The hyperfine ground state of an organic triplet with 17 nuclei

A spin 1, S₁, has H = Σ A S₁·I (model values, MHz) with 1 × ¹³C (I = 1/2, A = 60), 4 × ¹H (I = 1/2, A = 8), 2 × ¹⁴N (I = 1, A = 6), 1 × ¹H (I = 1/2, A = −1), 1 × ¹H (I = 1/2, A = −5), 4 × ¹³C (I = 1/2, A = −24) and 4 × ¹⁴N (I = 1, A = −30). Bound the lowest energy E₀.

Bounds are rounded outwards (lower ones down, upper ones up), term by term in the sums for δ. Errors come from the printed bounds.

E₀ is at least the sum of the minima of H's parts, and for spins a ≤ b a dot product lies between −a(b+1) and ab. Nucleus by nucleus, E₀ ≥ −60×(1/2)×(1 + 1) − 4×8×(1/2)×(1 + 1) − 2×6×1×(1 + 1) − 1×1×(1/2) − 5×1×(1/2) − 4×24×1×(1/2) − 4×30×1×1 = −287.

Call the groups' total spins S₂ to S₈. A star of bonds has no sign problem, so by Perron–Frobenius the ground state has each at its largest size, K = 1/2 for S₂, 4×1/2 = 2 for S₃, 2×1 = 2 for S₄, 1/2 for S₅, 1/2 for S₆, 4×1/2 = 2 for S₇ and 4×1 = 4 for S₈. Lieb–Mattis gives its total spin, S = |1/2 + 2 + 2 − 1/2 − 1/2 − 2 − 4 − 1| = 7/2. The collinear state gives E₀ ≤ −1×(60×1/2 + 8×2 + 6×2 + 1×1/2 + 5×1/2 + 24×2 + 30×4) = −229, and group by group E₀ ≥ −60×(1/2)×(1 + 1) − 8×1×(2 + 1) − 6×1×(2 + 1) − 1×1×(1/2) − 5×1×(1/2) − 24×1×2 − 30×1×4 = −273.

Slice the couplings into nested layers, each with one coupling to a sum of spins S(…):
  52 S₁·S₂ ≥ −52×(1/2)×(1 + 1) = −52
  2 S₁·S(2,3) ≥ −2×1×(5/2 + 1) = −7
  6 S₁·S(2,3,4) ≥ −6×1×(9/2 + 1) = −33
  −S₁·S₅ ≥ −1×1×(1/2) = −0.5
  −5 S₁·S₆ ≥ −5×1×(1/2) = −2.5
  −24 S₁·S₇ ≥ −24×1×2 = −48
  −30 S₁·S₈ ≥ −30×1×4 = −120
So E₀ ≥ −263.

The negative couplings give at least −171, and the positive ones can be treated another way. Split S₁ into 2 spins 1/2, and minimize each alone. For spin 1/2 and A > 0 the ground state has every group up and the central spin down, mixed with single flip-flops. Its energy is −ΣAK/2 − δ, where the secular equation reads δ = Σ A²K/(2ΣAK + 2δ − A). Here 2ΣAK = 116 and A²K = 60²×1/2 = 1800, 8²×2 = 128, 6²×2 = 72. The right side falls with δ, so upper and lower bounds alternate, starting from half the largest A:
  δ ≤ 30 gives δ ≥ 1800/116 + 128/168 + 72/170 ≥ 15.51 + 0.76 + 0.42 = 16.69
  δ ≥ 16.69 gives δ ≤ 1800/89.38 + 128/141.38 + 72/143.38 ≤ 20.14 + 0.91 + 0.51 = 21.56
  δ ≤ 21.56 gives δ ≥ 1800/99.12 + 128/151.12 + 72/153.12 ≥ 18.159 + 0.847 + 0.47 = 19.476
  δ ≥ 19.476 gives δ ≤ 1800/94.952 + 128/146.952 + 72/148.952 ≤ 18.957 + 0.872 + 0.484 = 20.313
So E₀ ≥ −171 − 2×(116/4 + 20.313) = −269.626. That does not improve on the layers.

From above, couple spins of sizes a and b to c (a ⊗ b → c), step by step. In a coupled state Sᵢ acts as gᵢS(X) (projection theorem), with g = 1 at first. Joining X to Y adds the energy G times the product S(X)·S(Y), where G = Σ A gᵢgⱼ over the bonds between them:
  Align S(1,8) to 5: g = 1/5 for spin 1 and 4/5 for spin 4, inner bonds −30×4 = −120.
  Align S(3,4) to 4: g = 1/2.
  Align S(6,7) to 5/2: g = 1/5 for spin 1/2 and 4/5 for spin 2.
  S(1,8) with S₂, 5 ⊗ 1/2 → 9/2: product (24.75 − 30 − 0.75)/2 = −3, G = 60×(1/5) = 12, energy −36; g scales by (30 − 3)/24.75 = 12/11 and −1/11.
  S(1,2,8) with S(6,7), 9/2 ⊗ 5/2 → 7: product (56 − 24.75 − 8.75)/2 = 11.25, G = −5×(1/5)×(12/55) − 24×(12/55)×(4/5) = −1212/275, energy −2727/55; g scales by (24.75 + 11.25)/56 = 9/14 and 5/14.
  S(1,2,6,7,8) with S(3,4), 7 ⊗ 4 → 3: product (12 − 56 − 20)/2 = −32, G = 8×(54/385)×(1/2) + 6×(54/385)×(1/2) = 54/55, energy −1728/55; g scales by (56 − 32)/12 = 2 and −1.
  S(1,2,3,4,6,7,8) with S₅, 3 ⊗ 1/2 → 7/2: product (15.75 − 12 − 0.75)/2 = 1.5, G = −1×(108/385) = −108/385, energy −162/385.
So E₀ ≤ −120 − 36 − 2727/55 − 1728/55 − 162/385 < −237.42, with S = 7/2.

Diagonalizing 1915 states certifies −242.57 ≤ E₀ ≤ −242.56 MHz. Measured from the upper end, and relative to the 13.56 that it gains below the collinear state, the errors are 328% for nuclei, 224% for groups, 151% for layers, 200% for δ and 38% for the coupled state. At total Sᶻ = 7/2, ⟨Sᶻ⟩ ≈ 0.792 for S₁, −0.357 for S₂, −1.515 for S₃, −1.519 for S₄, 0.496 for S₅, 0.468 for S₆, 1.722 for S₇ and 3.414 for S₈, which add up to it apart from rounding.